64 particles with the Riesz repulsion 1/r⁹ in a periodic 3D cell

64 identical classical particles lie in a periodic cell of volume 64, which is a cube. They and their images interact by v(r) = 1/r⁹. Enclose e₀, the least value of the energy per particle e.

Bounds are rounded outwards (lower ones down, upper ones up). Gaps come from the printed bounds.

The edges are 4, 4, 4, and the wave exp(2πik·x) with indices (n₁ n₂ n₃) has k² = q/16, where q = n₁² + n₂² + n₃². Take Ewald's split v = s + w with s = ∫ exp(−τr²) τ^(7/2) dτ/Γ(9/2) over τ > π, and let a hat denote the Fourier transform. Then e = b + ½ Σ s(r) + ½ Σ m ŵ(k). The first sum is over a particle's partners and images, averaged over particles, and the second over k ≠ 0, with m = |Σ exp(2πik·x)|²/4096. The constant is b = [ŵ(0) − w(0)]/2 = 0.8246. Both sums are nonnegative, so e₀ ≥ 0.82.

A Bravais lattice fits if its reciprocal basis has integer indices with determinant ±64. The best found are:
basis | q | first three r (partners) | ½ Σ s | ½ Σ m ŵ | e, at most
(3 −2 2) (4 2 0) (1 −4 −2) | 17, 20, 21 | 1.038 (2), 1.097 (2), 1.118 (2) | 1.2803 | 0.2365 | 2.342
(1 4 0) (0 2 −4) (4 1 −2) | 17, 20, 21 | 1.038 (2), 1.07 (2), 1.118 (2) | 1.302 | 0.237 | 2.364
(3 1 3) (1 −3 3) (2 0 −4) | 19, 19, 20 | 1.046 (4), 1.159 (4), 1.173 (2) | 1.3156 | 0.2365 | 2.377
(3 −1 3) (1 3 −3) (1 −4 −1) | 19, 19, 18 | 1.042 (2), 1.046 (2), 1.128 (2) | 1.346 | 0.240 | 2.411
The best of 237 numerical descents is lower by 0.080. A particle's nearest partners average 2 at 1.07, 2 at 1.09, 2 at 1.12, 4 at 1.15 and 2 at 1.18, and its verified energy gives e₀ ≤ 2.262.

Following Delsarte and Yudin, move a function g(x) = Σ g_k cos(2πk·x)/64 from the first sum to the second. Both stay nonnegative if g lies below s summed over images and g_k ≥ −ŵ(k), and the bound rises by [g₀ − g(0)]/2. Linear programs find g, and Taylor bounds on boxes prove the inequality. Gaps are relative to the 1.44 between b and the upper bound. Unused waves have g_k = 0, so their ½ Σ m ŵ is dropped, which is listed for the best trial on the same scale. The relaxed (dual) optimum can give an unused wave an impossible m ≤ −0.002, and the first with k² < 5.5 is named.
q up to | waves | lower bound | gap | dropped | violated | seconds
5 | 56 | 0.87 | 97% | 16% | m(2 1 1) = −0.28 | 0.3
11 | 170 | 1.482 | 54% | 16% | m(2 2 2) = −0.41 | 0.7
19 | 364 | 1.844 | 29% | 12% | m(5 0 0) = −0.21 | 1.5
38 | 1020 | 2.097 | 11% | under 0.1% | m(6 2 0) = −0.15 | 4.3
58 | 1862 | 2.120 | 9.9% | under 0.1% | m(6 4 3) = −0.020 | 30
78 | 2944 | 2.121 | 9.8% | under 0.1% | m(6 6 3) = −0.031 | 31
So 2.121 ≤ e₀ ≤ 2.262.

Some waves of the best certificate, with m averaged over those related by symmetry (uncertified; 0 means zero within the solvers' tolerance):
indices | number | q | k | ŵ | ŵ + g_k | m, relaxed | m, trial
(1 0 0) | 6 | 1 | 0.250 | 3.72 | 10.2 | 0 | 0
(1 1 0) | 12 | 2 | 0.354 | 2.84 | 8.06 | 0 | 0
(1 1 1) | 8 | 3 | 0.433 | 2.18 | 6.34 | 0 | 0
(3 1 0) | 24 | 10 | 0.791 | 0.388 | 0.945 | 0 | 0
(3 1 1) | 24 | 11 | 0.829 | 0.307 | 0.678 | 0 | 0
(2 2 2) | 8 | 12 | 0.866 | 0.243 | 0.465 | 0 | 0
(3 2 0) | 24 | 13 | 0.901 | 0.192 | 0.317 | 0 | 0
(3 2 1) | 48 | 14 | 0.935 | 0.153 | 0.208 | 0 | 0
(4 0 0) | 6 | 16 | 1.000 | 0.0965 | 0.018 | 0 | 0.042
(3 2 2) | 24 | 17 | 1.031 | 0.0769 | 0.044 | 0 | 0.054
(4 1 0) | 24 | 17 | 1.031 | 0.0769 | 0.012 | 0 | 0
(3 3 0) | 12 | 18 | 1.061 | 0.0613 | 0 | 0.0031 | 0
(4 1 1) | 24 | 18 | 1.061 | 0.0613 | 0.0053 | 0 | 0
(3 3 1) | 24 | 19 | 1.090 | 0.0489 | 0 | 0.095 | 0
(4 2 0) | 24 | 20 | 1.118 | 0.0391 | 0 | 0.13 | 0.20
(4 2 1) | 48 | 21 | 1.146 | 0.0313 | 0 | 0.085 | 0.073
(3 3 2) | 24 | 22 | 1.173 | 0.0250 | 0 | 0.073 | 0
(4 2 2) | 24 | 24 | 1.225 | 0.0161 | 0 | 0.0012 | 0.11
(4 3 0) | 24 | 25 | 1.250 | 0.0129 | 0 | 0.046 | 0
(5 0 0) | 6 | 25 | 1.250 | 0.0129 | 0 | 0.21 | 0
Over all waves, and from unrounded values, the trial's ½ Σ (ŵ + g_k) m is 35% of the gap, with 20% from (3 2 2), and its pairs' s − g is the rest.

The infinite fcc crystal has e = 2.208. That lies within the enclosure, so no frustration is proved.